Effective mass along ∇y from the ground state's density, in a rectangular lattice with plane group pm

In the infinite continuum, H = −∇² + (∇²√ρ)/√ρ has ground state √ρ, where

ρ = 1 − 0.35 C₁ − 0.2 C₂ − 0.15 C₃
C₁ = cos x
C₂ = cos y
C₃ = cos x sin y

The coordinates are the phases of the reciprocal basis vectors, in which ∇² = ∂x² + 2∂y². For small k along ∇y the lowest band is φ|k|². Bound φ = m/m*, which is also a mean-field condensate's superfluid fraction at this density.

Bounds are rounded outwards (lower ones down, upper ones up). Percentages come from the printed numbers.

For periodic u, the state √ρ exp(iκ(y + u)) has energy κ²J, where J = ⟨ρ|∇(y + u)|²⟩ is a mean over the cell. The best u is exact to order κ², so φ = min J/2. Subdividing the cell proves 0.39 ≤ ρ ≤ 1.61, so φ ≥ 0.39. By Cauchy–Schwarz, any conserved current also gives a lower bound. A uniform one gives φ ≥ 1/⟨1/ρ⟩ ≥ 0.90, and straight streamlines (Leggett) the mean of each line's harmonic mean, φ ≥ 0.97. At fixed y, ρ averages to 1 − 0.2 cos y, so the best u(y) gives the harmonic mean of that, φ ≤ 0.980.

Any u has a residual r = ∇·ρ∇(y + u), and correcting it would lower J by exactly ⟨r (−∇·ρ∇)⁻¹ r⟩. Replacing ρ there by its extremes puts the minimum between J − R/0.39 and J − R/1.61, where R = ⟨r (−∇²)⁻¹ r⟩. These nine waves are needed, with −∇²f = tf:

wave | t | mean square
f₁ = sin y | 2 | 1/2
f₂ = cos x cos y | 3 | 1/4
f₃ = cos x | 1 | 1/2
f₄ = cos y | 2 | 1/2
f₅ = cos x sin y | 3 | 1/4
f₆ = cos 2x cos y | 6 | 1/4
f₇ = sin 2y | 8 | 1/2
f₈ = cos x cos 2y | 9 | 1/4
f₉ = cos 2x sin 2y | 12 | 1/4

∇y·∇C₁ = 0, ∇y·∇C₂ = −2 f₁ and ∇y·∇C₃ = 2 f₂. So u = 0 has r = 0.4 f₁ − 0.3 f₂ and R = 0.4²×(1/2)/2 + 0.3²×(1/4)/3 ≈ 0.04750, giving 0.939 ≤ φ ≤ 0.986, which gains nothing from below. Next vary u in f₁ and f₂.

−∇·(C₁∇f₁) = 2 f₅
−∇·(C₂∇f₁) = 2 f₇
−∇·(C₃∇f₁) = −2 f₈
−∇·(C₁∇f₂) = f₄ + 2 f₆
−∇·(C₂∇f₂) = (1/2) f₃ + (5/2) f₈
−∇·(C₃∇f₂) = f₇ + (3/2) f₉

With coefficients c₁ and c₂, J = 2 − 0.4 c₁ + 0.15 c₂ + c₁² + 0.75 c₂². Near its minimum, u = 0.2 f₁ − 0.1 f₂ has J ≈ 1.95250 and
r = −0.01 f₃ − 0.035 f₄ + 0.14 f₅ − 0.07 f₆ + 0.065 f₇ − 0.11 f₈ − 0.0225 f₉.
Then R ≈ 0.00280 (its largest parts being 58% from f₅, 12% from f₈ and 11% from f₄), so 0.9726 ≤ φ ≤ 0.9754. The best u has the symmetry of ∇y·∇ρ, and all such waves up to a cutoff give:

symmetrized waves in u | J/2 ≤ | φ ≥ | φ ≤ | width/(1 − φ) | time
5 with t ≤ 3 | 0.97522 | 0.97398 | 0.97492 | 3.7% | 1 ms
13 with t ≤ 9 | 0.974670 | 0.974576 | 0.974647 | 0.28% | 0.9 ms
30 with t ≤ 24 | 0.97462489 | 0.97462362 | 0.97462458 | 0.0038% | 0.9 ms
71 with t ≤ 57 | 0.97462423 | 0.97462422 | 0.97462423 | 3.9×10⁻⁵% | 6 ms

So 1.02603646 ≤ m*/m ≤ 1.02603648. Second order in ρ − 1 gives 1 − 0.04750/2, which is provably too high, by about 6.4% of 1 − φ. Along ∇x, φ lies in [0.9337, 0.9338], so that direction is heavier.

Changing the modulation gives:

ρ | second order | certified φ
1 − 0.175 C₁ − 0.1 C₂ − 0.075 C₃ | 0.9941 | [0.9939, 0.9940]
1 − 0.2 C₂ − 0.15 C₃ | 0.9763 | [0.9759, 0.9760]
1 − 0.35 C₁ − 0.15 C₃ | 0.9963 | [0.9959, 0.9960]
1 − 0.35 C₁ − 0.2 C₂ | 0.9800 | [0.9788, 0.9789]